Consistent marginals for the Kitaev ladder in a field

Each cell n ∈ ℤ has two spins ½, with Pauli matrices (Xₙ, Yₙ, Zₙ) and (X′ₙ, Y′ₙ, Z′ₙ), and

H = Σₙ [−X′ₙXₙ₊₁ − YₙY′ₙ₊₁ − 0.5 ZₙZ′ₙ − 0.25 (Zₙ + Z′ₙ)].

Bound the ground-state energy per cell, e, by requiring a cluster's density matrix to look translation invariant.

Gaps and percentages come from the printed, rounded numbers, unless stated otherwise.

On the consecutive sites 1, 1′, 2, 2′, 3, 3′, 4 (written 1…4), sharing each term equally among its copies gives

K = −(1/3) (X′₁X₂ + X′₂X₃ + X′₃X₄) − (1/2) (Y₁Y′₂ + Y₂Y′₃) − (1/6) (Z₁Z′₁ + Z₂Z′₂ + Z₃Z′₃) − (1/16) (Z₁ + Z₂ + Z₃ + Z₄) − (1/12) (Z′₁ + Z′₂ + Z′₃),

whose translates add up to H. The sectors of K begin at −1.756 for even parity of the number of steps down from all spins up and −1.694 for odd. So e ≥ −1.756 (bounds are verified and rounded outwards). Averaged over translations, the true state has the same reduced density matrix (marginal) on sites 1…3 and on 2…4, and minimizing ⟨K⟩ under that condition raises the bound to −1.640. To see what matters, each row below requires one more operator to have the same mean on all its copies in the cluster. Each was picked for its gain and simplicity, from up to 13 tried at that step.

operator | copies' means in the previous optimal density matrix | e ≥ | part of the full gain so far | lost if only this row is dropped (from unrounded values)
ZₙZ′ₙ | 0.59, 0.37, 0.48 | −1.723 | 28% | 28%
ZₙX′ₙXₙ₊₁ | 0.28, 0.17, 0.58 | −1.691 | 56% | 1%
Z′ₙ | 0.72, 0.40, 0.51 | −1.674 | 71% | 12%
X′ₙXₙ₊₁ | 0.55, 0.53, 0.63 | −1.666 | 78% | 8%
Zₙ | 0.65, 0.52, 0.65, 0.73 | −1.648 | 93% | 18%
YₙY′ₙ₊₁ | 0.588, 0.561 | −1.645 | 96% | 3%

The multipliers of these conditions add terms that cancel between translates. Rounded, they give the certificate

K′ = −0.56 X′₁X₂ − 0.16 X′₂X₃ − 0.28 X′₃X₄ − 0.18 Y₁Y′₂ − 0.82 Y₂Y′₃ − 0.32 Z₂Z′₂ − 0.18 Z₃Z′₃ − 0.04 Z₁ − 0.32 Z₂ + 0.11 Z₃ − 0.03 Z′₂ − 0.22 Z′₃ + 0.06 Z₁X′₁X₂ − 0.06 Z₃X′₃X₄.

The sectors of K′ begin at −1.6492 for even parity and −1.6492 for odd. So e ≥ −1.650. The last row's −1.645 uses the multipliers before rounding, and the full −1.640 uses all the conditions, in separate certificates.

Matrix-product states of bond dimension χ give e ≤ −1.352 (χ = 2), −1.578 (χ = 4), −1.584 (χ = 8) and −1.585 (χ = 16 to 32). The best product state found has −1.125, so the correlation energy is about 0.460. The table's three lower bounds impose no condition, equal means for the terms of H, and equal marginals. The gap from the third to −1.585 is given relative to the correlation energy.

best cluster tried of each length | states | no condition | terms of H | marginals | gap | time
1…2′ | 16 | −2.157 | −2.157 | −2.157 | 124% | 0.03 s
1…3 | 32 | −1.895 | −1.751 | −1.747 | 35% | 0.03 s
1′…4 | 64 | −1.815 | −1.649 | −1.646 | 13% | 0.05 s
1…4 | 128 | −1.756 | −1.646 | −1.640 | 12% | 0.2 s
1…4′ | 256 | −1.748 | −1.644 | −1.640 | 12% | 0.8 s

Hence −1.640 ≤ e ≤ −1.585. The lower bound comes from the marginals on sites 1…4, by a separate certificate that is not printed. On sites 1…4′, operators outside H close 7% of the gap left at −1.644.

uncertified mean | optimum on 7 spins | on 8 | trial state
X′ₙXₙ₊₁ | 0.571 | 0.571 | 0.499
YₙY′ₙ₊₁ | 0.571 | 0.571 | 0.499
ZₙZ′ₙ | 0.444 | 0.444 | 0.524
Zₙ | 0.551 | 0.551 | 0.650
Z′ₙ | 0.551 | 0.551 | 0.650
ZₙX′ₙXₙ₊₁ | 0.268 | 0.268 | 0.287

The optimum has entropy 0.77 bits on sites 1…4 but 1.69 on 1…3, a drop that no translation-invariant state can have. On 1…4′ the drop is 1.5 bits.

With coefficient g on O = Zₙ + Z′ₙ, equal marginals within sites 1…4 and freshly optimized trial states with χ ≤ 16 give:

g | e ≥ | e ≤ | product state | gap | ⟨O⟩ at the optimum | in the trial state
−0.125 | −1.531 | −1.444 | −1.031 | 21% | 0.578 | 0.829
−0.25 | −1.640 | −1.585 | −1.125 | 12% | 1.102 | 1.302
−0.375 | −1.796 | −1.760 | −1.281 | 7.5% | 1.372 | 1.484
−0.5 | −1.978 | −1.953 | −1.500 | 5.5% | 1.531 | 1.597
−0.75 | −2.385 | −2.371 | −2.000 | 3.8% | 1.704 | 1.732